Two-sided bounds on the ionization energies of HCBr

HCBr lies in the yz plane, with z pointing from C to Br and H on the +y side. It has C–H = 1.12 Å, C–Br = 1.87 Å and ∠HCBr = 101°. Ĥ is the Coulomb Hamiltonian of 12 electrons (30 more are frozen) in 9 orbitals: 12a′² 13a′² 14a′² 15a′² 5a″² 16a′² of Hartree–Fock (RHF) in cc-pVDZ, and the 3 virtual combinations closest to the STO-3G space. Its rounded integrals define a finite-basis problem, not the continuum one. Energies are in eV, with totals counted from E(RHF) = −2610.707 Eh. The Fock levels are 12a′ −29.58 (72% on Br), 13a′ −22.67 (46% on C), 14a′ −15.41 (43% on C), 15a′ −12.87 (64% on Br), 5a″ −12.44 (91% on Br), 16a′ −10.23 (49% on Br), 6a″ 3.46 (91% on C), 17a′ 8.27 (59% on C) and 18a′ 15.26 (53% on H). Percentages are uncertified weights of orbitals on atoms and, below, of vectors in excitations i → a of the RHF determinant (only the largest are listed).

ψ is the lowest of 1316 ¹A′ states (in Cs). Bound the vertical ionization energies I₁ ≤ I₂ ≤ …, counted within each symmetry, to ²A′ and ²A″ states of HCBr⁺ in the same orbitals, with trial spaces of up to n + 1 holes and n particles (1h, 2h1p, …) and sharp floors under higher levels. Bounds are rounded outwards. Widths are taken from the printed bounds; other table entries, intermediate steps and diagnostics use unrounded values.

As exceptions, the intervals for I + ε and comparisons between bounds come from the printed numbers. In the tables, the Ritz value θ₁ is an upper bound, and so is rounded up.

A converged Temple bound fixes ψ's energy at −1.8334. Counted from there, Ritz values θ_j are upper bounds on I_j. Let W be the Gram matrix of their residuals, with W₁₁ = σ₁². Let β_m be level m + 1, rounded down after an untimed diagonalization and proved by a Cholesky factorization, so that I_(m+1) ≥ β_m. If θ_m < β_m, the eigenvalues of the m×m matrix θ_j δ_jk − W_jk/√((β_m − θ_j)(β_m − θ_k)) are lower bounds on I₁ to I_m (Lehmann; Temple for m = 1).

²A′ has 3080 states, beginning with 79% 16a′ hole, 66% 15a′ hole, 38% 5a″ 16a′ → 6a″ and 52% 14a′ hole, and β₁ = 11.83, β₂ = 13.72 and β₃ = 14.78. The bare 16a′ hole has θ = 10.233 + 1.833, and 33% of its variance is from 2h1p terms; its largest part is 7.8% 14a′ 15a′ → 17a′. At 3h2p, θ₁ = 9.272, θ₂ = 12.075, W₁₁ = 9.764, W₂₂ = 11.35 and |W₁₂| = 2.402. Temple gives I₁ ≥ 9.272 − 9.764/(11.83 − 9.272) ≈ 5.45. For m = 2 the diagonal is 9.272 − 9.764/4.448 = 7.08 and 12.075 − 11.35/1.645 = 5.18, and the coupling 2.402/√(4.448×1.645) = 0.888, so I₁ ≥ 4.82 and I₂ ≥ 7.42.
space | size | ms | θ₁ | σ₁ | I₁ ≥ (m = 1) | I₁ ≥ (m = 2) | I₁ ≥ (m = 3) | I₂ without β₁
1h | 5 | 29 | 12.07 | 9.26 | – | – | – | ≤ 14.71
2h1p | 67 | 29 | 10.56 | 7.34 | −31.90 | −161 | – | [−6.48, 13.41]
3h2p | 422 | 41 | 9.28 | 3.12 | 5.45 | 4.82 | −13.51 | [7.91, 12.08]
4h3p | 1322 | 470 | 9.13 | 1.67 | 8.09 | 8.51 | 8.57 | [10.69, 11.89]
5h4p | 2411 | 3000 | 9.091 | 0.412 | 9.028 | 9.054 | 9.060 | [11.738, 11.838]
6h5p | 2965 | 5900 | 9.0893 | 0.160 | 9.0798 | 9.0837 | 9.0847 | [11.821, 11.835]
At 6h5p, m = 3 is 2.1 times as tight as Temple. At 3h2p, m = 3 is 6.0 times looser than Temple.

²A″ has 2968 states, beginning with 75% 16a′² → 6a″, 89% 5a″ hole, 69% 15a′ 16a′ → 6a″ and 64% 15a′ 16a′ → 6a″, and β₁ = 12.18, β₂ = 13.96 and β₃ = 15.06. The bare 5a″ hole has θ = 12.441 + 1.833, and 15% of its variance is from 2h1p terms; its largest part is 7.0% 13a′ 14a′ 5a″ → 18a′². At 4h3p, Temple gives I₁ ≥ 11.129 − 1.818²/(12.18 − 11.129) ≈ 7.98.
space | size | ms | θ₁ | σ₁ | I₁ ≥ (m = 1) | I₁ ≥ (m = 2) | I₁ ≥ (m = 3) | I₂ without β₁
1h | 1 | 15 | 14.28 | 8.21 | – | – | – | –
2h1p | 47 | 40 | 12.88 | 8.00 | – | −181 | – | [−46.33, 13.70]
3h2p | 382 | 59 | 11.86 | 5.74 | −88.54 | −4.13 | −63.85 | [8.45, 12.32]
4h3p | 1282 | 420 | 11.13 | 1.82 | 7.98 | 9.96 | 10.24 | [11.02, 12.24]
5h4p | 2335 | 2800 | 11.09 | 0.753 | 10.56 | 10.88 | 10.94 | [12.137, 12.189]
6h5p | 2873 | 6900 | 11.0796 | 0.181 | 11.0498 | 11.0681 | 11.0713 | [12.176, 12.188]
At 6h5p, m = 3 is 3.6 times as tight as Temple.

The best bounds, including those from β, compare with Koopmans' theorem (ε is the Fock level, as rounded) as follows, for the distinct tabulated levels enclosed to within 2 eV:
state | largest part | I | width/I | Koopmans' −ε | I + ε
1 ²A′ | 79% 16a′ hole | [9.0847, 9.0893] | 0.051% | 10.23 | [−1.1453, −1.1407]
1 ²A″ | 75% 16a′² → 6a″ | [11.0713, 11.0796] | 0.075% | – | –
2 ²A′ | 66% 15a′ hole | [11.83, 11.835] | 0.042% | 12.87 | [−1.040, −1.035]
2 ²A″ | 89% 5a″ hole | [12.18, 12.188] | 0.066% | 12.44 | [−0.260, −0.252]

So 2 ²A′ lies at least 0.345 eV below 2 ²A″, against Koopmans' order.